Bounds on ground-state correlations in the Hubbard model on the chain of linked squares at n = 1

Spin-½ electrons move on an infinite one-dimensional lattice with sites A, B, C and D in each cell. Each cell's bonds, with the far end's cell offset in brackets, are of two types:
  α (in squares): A–B, A–C, B–D, C–D
  β (links): D–A(1)
Coordination numbers are 3 for A and D, and 2 for B and C.

  H = −Σ_bonds t T_ij + Σ_sites (U/2) q_i²,

with T_ij = Σ_σ (c†_iσ c_jσ + h.c.) and q_i = n_i − 1. Here t = 1 and U = 1. There is n = 1 electron per site, and e is the ground-state energy per site. What can be proved about ⟨q(A0)²⟩ and ⟨T(D0,A1)⟩ and about other local means, in any ground state averaged over the translations and point symmetries of H? Sites are named by position, so B1 is site B of cell 1.

Bounds and proved ranges are rounded outwards (lower ends down, upper ends up). Percentages and ratios come from the printed numbers.

Averaging also over spin rotations and the particle–hole symmetry changes none of the means bounded here. The state's expectation values (moments) have the given density, and obey four more kinds of constraint. Minimizing and maximizing a mean over all symmetric moments that do so is a semidefinite program, whose dual certifies the range.

Positivity: ⟨O†O⟩ ≥ 0 for every O on one bond, and for all linear combinations of the following. Operators are taken from windows: those of radius 0 to 5, counted in bonds, around the site B0 hold 1, 3, 6, 10, 12 and 14 sites. The largest supplies c_i; b_i. That of radius 3 supplies S_i; {n_i, n_i²}; c_i c_i; c†_i c_j; c_i c_j; q_i c_j; S_i c_j; c†_i c_j c_j; S_i S_j. Here a pair i, j is a bond; b_iσ = (2n_i,−σ − 1)c_iσ; S is the spin. Adjoints and all spin components are included. Positivity is also imposed for all O on the sites B0 C0 D0 A1. These involve 741 moments and give e ≥ −1.0463.

Energy: a ground state lies below every trial state. Uncorrelated sites, filled at random so as to minimize just the on-site terms, have energy 0. A Hartree–Fock state in a doubled cell (local spins up to 0.29, hardly any net spin) gives e ≤ −1.0120. Matrix-product states of bond dimension 16, 40 and 100 give e ≤ −1.0186, −1.0216 and −1.0228. So the moments' energy is held below −1.0228.

Stationarity: ⟨[H, O]⟩ = 0 for every number-conserving O. A search among O of low degree gave 29 independent equations with no new moments, raising the bound to −1.0418. Examples follow. We write P_ij = c†_i↑ c†_i↓ c_j↓ c_j↑ + h.c., X_ij = Σ_σ (c†_iσ c_jσ + h.c.)(n_i,−σ − ½), Y_ij = Σ_σ (c†_iσ c_jσ + h.c.)(n_i,−σ − n_j,−σ)², S_ij = ½ c†_i σ c_j + h.c. (σ being the Pauli matrices) and R_kij = c†_k↑ c†_k↓ (c_i↓ c_j↑ + c_j↓ c_i↑) + h.c.
O = Σ_σ (n_i,−σ − ½) c†_iσ c_jσ − h.c., with i = A1, j = D0, gives after merging equivalent terms
  −1 + 2⟨q(D0)²⟩ + 2⟨X(A1,B0)⟩ − ⟨q(D0) q(A1)⟩ + 4⟨S(D0)·S(A1)⟩ + 2⟨P(D0,A1)⟩ + 0.5⟨Y(D0,A1)⟩ − ⟨q(A1) T(D0,B1)⟩ + 4⟨S(A1)·S(D0,B1)⟩ + 2⟨R(A1,D0,B1)⟩ = 0.
From the best trial state's unrounded means these terms are about −1.0000, 0.8771, 0.0159, 0.1364, −0.5920, 0.2727, 0.3790, 0.2445, −0.8227 and 0.4890, with sum −0.0001. Without stationarity, the moments found at the lowest and highest ⟨q(A0)²⟩ make it −0.77 and 0.60.
O = Σ_σ (n_i,−σ − ½) c†_iσ c_jσ − h.c., with i = A1, j = B1, gives after merging equivalent terms
  −1 + 2⟨q(A1)²⟩ − ⟨q(A1) q(B1)⟩ + 4⟨S(A1)·S(B1)⟩ + 2⟨P(A1,B1)⟩ + 0.5⟨Y(A1,B1)⟩ + ⟨X(A1,D1)⟩ − 0.5⟨q(A1) T(B1,C1)⟩ + 2⟨S(A1)·S(B1,C1)⟩ + ⟨R(A1,B1,C1)⟩ − 0.5⟨q(A1) T(D0,B1)⟩ + 2⟨S(A1)·S(D0,B1)⟩ + ⟨R(A1,D0,B1)⟩ = 0.
From the best trial state's unrounded means these terms are about −1.0000, 0.8771, 0.0982, −0.4746, 0.1963, 0.3060, 0.0205, 0.0982, −0.2736, 0.1963, 0.1222, −0.4113 and 0.2445, with sum −0.0002. Without stationarity, the moments found at the lowest and highest ⟨q(A0)²⟩ make it −0.50 and 0.36.
O = Σ_σ (n_i,−σ − ½) c†_iσ c_jσ − h.c., with i = B1, j = A1, gives after merging equivalent terms
  −1 + 2⟨q(B1)²⟩ − ⟨q(A1) q(B1)⟩ + 4⟨S(A1)·S(B1)⟩ + 2⟨P(A1,B1)⟩ + 0.5⟨Y(A1,B1)⟩ + ⟨X(B1,C1)⟩ + ⟨X(B1,D0)⟩ − 0.5⟨q(B1) T(A1,D1)⟩ + 2⟨S(B1)·S(A1,D1)⟩ + ⟨R(B1,A1,D1)⟩ = 0.
From the best trial state's unrounded means these terms are about −1.000, 0.617, 0.098, −0.475, 0.196, 0.306, 0.230, 0.027, 0.105, −0.315 and 0.211, which cancel to three decimals. Without stationarity, the moments found at the lowest and highest ⟨q(A0)²⟩ make it −0.20 and 0.09.

Stability: the state is a ground state of H − μN for some chemical potential μ, so ⟨O†[H − μN, O]⟩ ≥ 0. This is imposed for linear combinations of one-site operators from the window of radius 3. Particle–hole symmetry allows μ = 0, so they may add or remove particles. For Hermitian O it is the sum rule ⟨[O, [H, O]]⟩ ≥ 0:
  O = q(A1) gives 2⟨T(A1,B1)⟩ + ⟨T(D0,A1)⟩ ≥ 0.

The table has the proved ranges as constraints are added, and then as some are weakened again.
constraints | ⟨q(A0)²⟩ | ⟨T(D0,A1)⟩ | seconds
single bonds and energy | 0.045 to 0.904 | −2.000 to 2.000 | <0.1
positivity and energy | 0.313 to 0.537 | 0.860 to 1.398 | 4
+ stationarity | 0.380 to 0.490 | 1.010 to 1.217 | 4
+ stability | 0.380 to 0.489 | 1.010 to 1.216 | 4
all four, with the mean-field ceiling −1.0120 | 0.367 to 0.501 | 0.950 to 1.234 | 4
no energy ceiling | 0.337 to 0.508 | 0.762 to 1.273 | 4
no energy ceiling and no stability | 0.000 to 1.000 | −1.639 to 1.639 | 4
For ⟨q(A0)²⟩, stationarity narrows the range by 51%. With no ceiling it is 1.6 times as wide, and there stability cuts 83% of the range. For ⟨T(D0,A1)⟩, stationarity narrows the range by 62%. With no ceiling it is 2.5 times as wide, and there stability cuts 84% of the range.

With all constraints, the proved ranges are these, beside uncertified values.
mean | bonds apart | proved range | best trial state | mean field
⟨q(A0)²⟩ | 0 | 0.380 to 0.489 | 0.439 | 0.489
⟨q(B0)²⟩ | 0 | 0.269 to 0.386 | 0.308 | 0.337
⟨T(D0,A1)⟩ | 1 | 1.010 to 1.216 | 1.125 | 1.137
⟨T(A0,B0)⟩ | 1 | 0.900 to 0.957 | 0.928 | 0.934
⟨S(D0)·S(A1)⟩ | 1 | −0.233 to −0.084 | −0.148 | −0.127
⟨S(A0)·S(B0)⟩ | 1 | −0.205 to −0.048 | −0.119 | −0.103
⟨S(B0)·S(A1)⟩ | 2 | −0.143 to 0.114 | 0.022 | 0.022
⟨S(A0)·S(D0)⟩ | 2 | −0.128 to 0.107 | 0.014 | 0.006
⟨S(B0)·S(C0)⟩ | 2 | −0.146 to 0.136 | 0.115 | 0.104
⟨q(D0) q(A1)⟩ | 1 | −0.225 to −0.058 | −0.136 | −0.162
⟨q(A0) q(B0)⟩ | 1 | −0.151 to −0.050 | −0.098 | −0.109
⟨q(A0) q(D0)⟩ | 2 | −0.146 to 0.086 | −0.009 | −0.002
⟨q(B0) q(A1)⟩ | 2 | −0.078 to 0.065 | −0.004 | −0.001
⟨q(B0) q(C0)⟩ | 2 | −0.153 to 0.039 | −0.078 | −0.092
⟨P(D0,A1)⟩ | 1 | 0.064 to 0.207 | 0.136 | 0.162
⟨P(A0,B0)⟩ | 1 | 0.058 to 0.140 | 0.098 | 0.109

The sign of the spin correlation is antiferromagnetic for ⟨S(D0)·S(A1)⟩ and ⟨S(A0)·S(B0)⟩, and left open for ⟨S(B0)·S(A1)⟩, ⟨S(A0)·S(D0)⟩ and ⟨S(B0)·S(C0)⟩. The ranges prove, for instance, ⟨T(D0,A1)⟩ > ⟨T(A0,B0)⟩. The energy itself is known to 1.9% of the 1.0228 gained over the uncorrelated sites: −1.0418 ≤ e ≤ −1.0228.